An electron in a layer with a Coulomb-like wall potential, an electric field and a magnetic field: Temple and Lehmann bounds

In effective atomic units, H = −½ d²/dz² + 1/z + 0.25z + 0.125(z − 0.75)² acts in the 1D continuum region 0 < z < 3, with ψ = 0 on both walls. The electric force is 0.25, towards the left wall. A magnetic field B = 0.5 lies in the plane of the walls, and the momentum along them centres its parabola at z = 0.75. Enclose E, the lowest level.

Bounds, including intermediate ones, are rounded outwards (lower ones down, upper ones up). Gaps and percentages come from the printed numbers.

If E < ρ ≤ E₂, the second level, then (H − E)(H − ρ) ≥ 0. That gives Temple's E ≥ ⟨H⟩ − variance/(ρ − ⟨H⟩) whenever ⟨H⟩ < ρ. Since 1/z + 9/128 + 0.0625z + 0.125z² ≥ 1.11, and the second level without it is at least 2.193, E₂ ≥ 3.303. Rounding down, take ρ = 3.3.

Put z = 3x and write ψ = f(x). On 0 < x < 1,
  Hf = [−64x f″ + (384 + 81x + 216x² + 1296x³)f]/(1152x).
The measure is dx, and f needs f(0) = 0 and f(1) = 0. The first three basis functions are
  f₁ = x − x²,  Hf₁ = 4/9 − (101/384)x + (15/128)x² + (15/16)x³ − (9/8)x⁴
  f₂ = x² − x³,  Hf₂ = −1/9 + (2/3)x − (101/384)x² + (15/128)x³ + (15/16)x⁴ − (9/8)x⁵
  f₃ = x³ − x⁴,  Hf₃ = −(1/3)x + x² − (101/384)x³ + (15/128)x⁴ + (15/16)x⁵ − (9/8)x⁶
i, j | ⟨fᵢ, fⱼ⟩ | ⟨fᵢ, Hfⱼ⟩ | ⟨Hfᵢ, Hfⱼ⟩
1, 1 | 1/30 | 3023/48384 | 1798867/13271040
1, 2 | 1/60 | 14527/483840 | 9887453/185794560
2, 2 | 1/105 | 83/4320 | 373121/8110080
1, 3 | 1/105 | 5/288 | 5952341/170311680
2, 3 | 1/168 | 4199/322560 | 10022099/272498688
3, 3 | 1/252 | 17419/1774080 | ≈0.0346310944

Alone, f₁ has ⟨H⟩ = 15115/8064 ≈ 1.874 and variance 0.5531. Subtracting 0.5531/1.426 ≈ 0.388 gives E ≥ 1.486.
The 2×2 secular equation 1032192ε² − 6103808ε + 7776039 = 0 has roots 1.8574 and 4.0562 (rounded up), so E ≤ 1.8574. Lehmann's vector, which maximizes the Temple bound, is near
  f = f₁ + f₂ = x − x³,
  Hf = 1/3 + (155/384)x − (7/48)x² + (135/128)x³ − (3/16)x⁴ − (9/8)x⁵,
with ⟨H⟩ = 1905/1024 ≈ 1.860 and variance 0.3190. Subtracting 0.3190/1.44 ≈ 0.222 gives E ≥ 1.638.
The 3×3 secular equation ε³ − 13.63865ε² + 52.70996ε − 56.74410 ≈ 0 has roots 1.8170, 3.9854 and 7.8364 (rounded up), so E ≤ 1.8170. Lehmann's vector is near
  f = f₁ + 5f₂ − 4f₃ = x + 4x² − 9x³ + 4x⁴,
  Hf = −1/9 + (1691/384)x − (499/96)x² + (989/384)x³ + (99/32)x⁴ − (75/8)x⁵ + (9/2)x⁶,
with ⟨H⟩ = 226559/124608 ≈ 1.81817 and variance 0.01112. Subtracting 0.01112/1.482 ≈ 0.00750 gives E ≥ 1.81067.

More polynomials close the gap, which is given relative to Δ = E₂ − E ≈ 1.89:
functions | Ritz upper | Temple with Ritz's vector | Lehmann lower | gap/Δ | seconds
1 | 1.88 | 1.48 | 1.48 | 0.21 | 0.002
2 | 1.86 | 1.61 | 1.65 | 0.11 | 0.003
3 | 1.8170 | 1.8027 | 1.8107 | 0.0033 | 0.003
4 | 1.8169 | 1.8023 | 1.8107 | 0.0033 | 0.005
6 | 1.816263 | 1.816129 | 1.816210 | 2.8e-5 | 0.008
8 | 1.81626060 | 1.81626014 | 1.81626043 | 9.0e-8 | 0.01

The lower bound that each floor gives, with three functions (the last is min Hψ/ψ for a polynomial with one node):
floor | ρ | Lehmann
potential's minimum | 3.303 | 1.81077
local energy | 3.7 | 1.81245
At ρ = 3.3, raising the lower bound from 1.8107 to 1.81626043 closes 88% of the 3-function gap.

Local-energy bounds on the same level with ∂ψ/∂z = −σψ at z = 3:
σ | lower | upper
0 | 1.4739 | 1.4740
0.3 | 1.5385 | 1.5386
3 | 1.7214 | 1.7215
∞ (ψ = 0) | 1.8162 | 1.8163